Borromean windows of ABCD and its parts, in hollow wells

Particles move in the three-dimensional continuum at zero total momentum, with H = Σkᵢpᵢ² + gΣxᵢⱼ v(rᵢⱼ), p = −i∇ and v(r) = −r² exp(−r). Here k = ħ²/2m is 1/4 for A, 1 for B, 1/5 for C and 1 for D, and x is 1 for AB, 0.36 for AC, 1 for AD, 0 for BC, 0 for BD and 0.48 for CD. For ABC, ABD, ACD and ABCD, numbered as written, bound the critical g above which H has negative spectrum. Which can be bound while none of their parts is?

Bounds are rounded outwards (lower ones down, upper ones up), which can only narrow a proved window. The table's ratios come from the printed bounds, and are also rounded outwards.

Counting nodes at zero energy shows that p² + gv first binds at g₀ ∈ [0.21685, 0.21686]. So a pair binds at g₀(kᵢ + kⱼ)/x, which is in [0.2710, 0.2711] for AB, [0.2710, 0.2711] for AC, [0.2710, 0.2711] for AD and [0.5421, 0.5422] for CD.
If the kinetic energy T is at least Σaᵢⱼpᵢⱼ², with each pᵢⱼ conjugate to rᵢⱼ, then H ≥ 0 for g ≤ g₀ min(a/x). The naive shares (kᵢ + kⱼ)/(number of bodies − 1) drop each pair's overall motion, and Hall and Post's (kᵢ + kⱼ)(mᵢ + mⱼ)/Σm do not. Better still, take a simplex with squared edges Dᵢⱼ, put (Dⱼₗ − Dᵢₗ)/2Dᵢⱼ of each spectator's pₗ into pᵢⱼ, match T whenever pᵢ = −pⱼ and the rest vanish, and tune D until a is nearly proportional to x. Shares and their equations are exact rationals, used unrounded, and decimals of a/x are rounded down. In the other direction, a trial state has negative energy above g = ⟨T⟩/⟨−Σxv⟩.

ABC. For AB and AC, the naive a/x = (5/8, 5/8) gives 0.1355, and Hall and Post's (5/8, 9/8) gives 0.1355. Edges D₁₂ = 58, D₁₃ = 21 and D₂₃ = 67 give p₁₂ = (p₁ − p₂)/2 + (23/58)p₃, p₁₃ = (p₁ − p₃)/2 + (3/14)p₂ and p₂₃ = (p₂ − p₃)/2 − (37/134)p₁. Matching needs
a₁₂ + (4/49) a₁₃ + 0.6024 a₂₃ ≈ 1.25
0.0107 a₁₂ + a₁₃ + 0.0501 a₂₃ ≈ 0.45
0.8038 a₁₂ + (25/49) a₁₃ + a₂₃ ≈ 1.2
so T ≈ 1.213 p₁₂² + 0.4369 p₁₃² + 0.001928 p₂₃². Now a/x ≥ (1.213, 1.213), and nothing binds up to 0.2630. A Gaussian with ⟨r²⟩ ≈ (58.5, 50.7, 92.3) has ⟨T⟩ ≤ 0.06643 and ⟨Σxv⟩ ≤ −0.1724, so its energy is negative from g = 0.3854.

ABD. For AB and AD, the naive a/x = (5/8, 5/8) gives 0.1355, and Hall and Post's (25/24, 25/24) gives 0.2258. Edges D₁₂ = 34, D₁₃ = 34 and D₂₃ = 61 give p₁₂ = (p₁ − p₂)/2 + (27/68)p₃, p₁₃ = (p₁ − p₃)/2 + (27/68)p₂ and p₂₃ = (p₂ − p₃)/2. Matching needs
a₁₂ + (49/4624) a₁₃ + (1/4) a₂₃ = 5/4
(49/4624) a₁₂ + a₁₃ + (1/4) a₂₃ = 5/4
(3721/4624) a₁₂ + (3721/4624) a₁₃ + a₂₃ = 2
so T = (2312/1875) p₁₂² + (2312/1875) p₁₃² + (29/1875) p₂₃². Now a/x ≥ (1.233, 1.233), and nothing binds up to 0.2673. A Gaussian with ⟨r²⟩ ≈ (56.1, 56.1, 101) has ⟨T⟩ ≤ 0.09933 and ⟨Σxv⟩ ≤ −0.2545, so its energy is negative from g = 0.3903.

ACD. For AC, AD and CD, the naive a/x = (5/8, 5/8, 5/4) gives 0.1355, and Hall and Post's (9/8, 5/8, 3/2) gives 0.1355. Edges D₁₂ = 33, D₁₃ = 56 and D₂₃ = 64 give p₁₂ = (p₁ − p₂)/2 + (4/33)p₃, p₁₃ = (p₁ − p₃)/2 + (31/112)p₂ and p₂₃ = (p₂ − p₃)/2 + (23/128)p₁. Matching needs
a₁₂ + 0.0498 a₁₃ + 0.1026 a₂₃ ≈ 0.45
0.1435 a₁₂ + a₁₃ + 0.4620 a₂₃ ≈ 1.25
0.3859 a₁₂ + 0.6034 a₁₃ + a₂₃ ≈ 1.2
so T ≈ 0.3527 p₁₂² + 0.9815 p₁₃² + 0.4717 p₂₃². Now a/x ≥ (0.9797, 0.9815, 0.9826), and nothing binds up to 0.2124. A Gaussian with ⟨r²⟩ ≈ (41.8, 59.9, 71.5) has ⟨T⟩ ≤ 0.07086 and ⟨Σxv⟩ ≤ −0.2270, so its energy is negative from g = 0.3122.

ABCD. For AB, AC, AD and CD, the naive a/x = (5/12, 5/12, 5/12, 5/6) gives 0.0903, and Hall and Post's (25/44, 45/44, 25/44, 15/11) gives 0.1232. Better, B's motion relative to ACD has the kinetic coefficient 11/10, which its own pairs can share, and that holds them unbound up to g₀ × (11/10)/1 ≥ 0.2385. So ACD's bound, 0.2124, applies to ABCD too.

Sums of correlated Gaussians (their number and time in brackets) give upper bounds. A cluster also has negative spectrum once any part of it does, which gives the better upper bound 0.2711 for ABC (from AB) and 0.2711 for ABD (from AB). The last column is the critical g relative to the g at which one of the cluster's pairs first binds, so it is at most 1.
cluster | critical g ≥ | ≤, small basis | ≤, large basis | ratio
ABC | 0.2630 | 0.2772 (8, 0.09 s) | 0.2715 (32, 0.5 s) | [0.970, 1.000]
ABD | 0.2673 | 0.2772 (8, 0.2 s) | 0.2730 (32, 0.8 s) | [0.985, 1.000]
ACD | 0.2124 | 0.2521 (8, 0.2 s) | 0.2487 (32, 0.8 s) | [0.783, 0.918]
ABCD | 0.2124 | 0.2512 (10, 0.2 s) | 0.2487 (48, 3.8 s) | [0.783, 0.918]
For ABC no window below the pair's 0.2710 is proved. For ABD no window below the pair's 0.2710 is proved. ACD is bound with no bound part for 0.2487 < g ≤ 0.2710. ABCD has negative spectrum before any pair does, but ACD is only excluded up to 0.2124, so which of them binds first is undecided.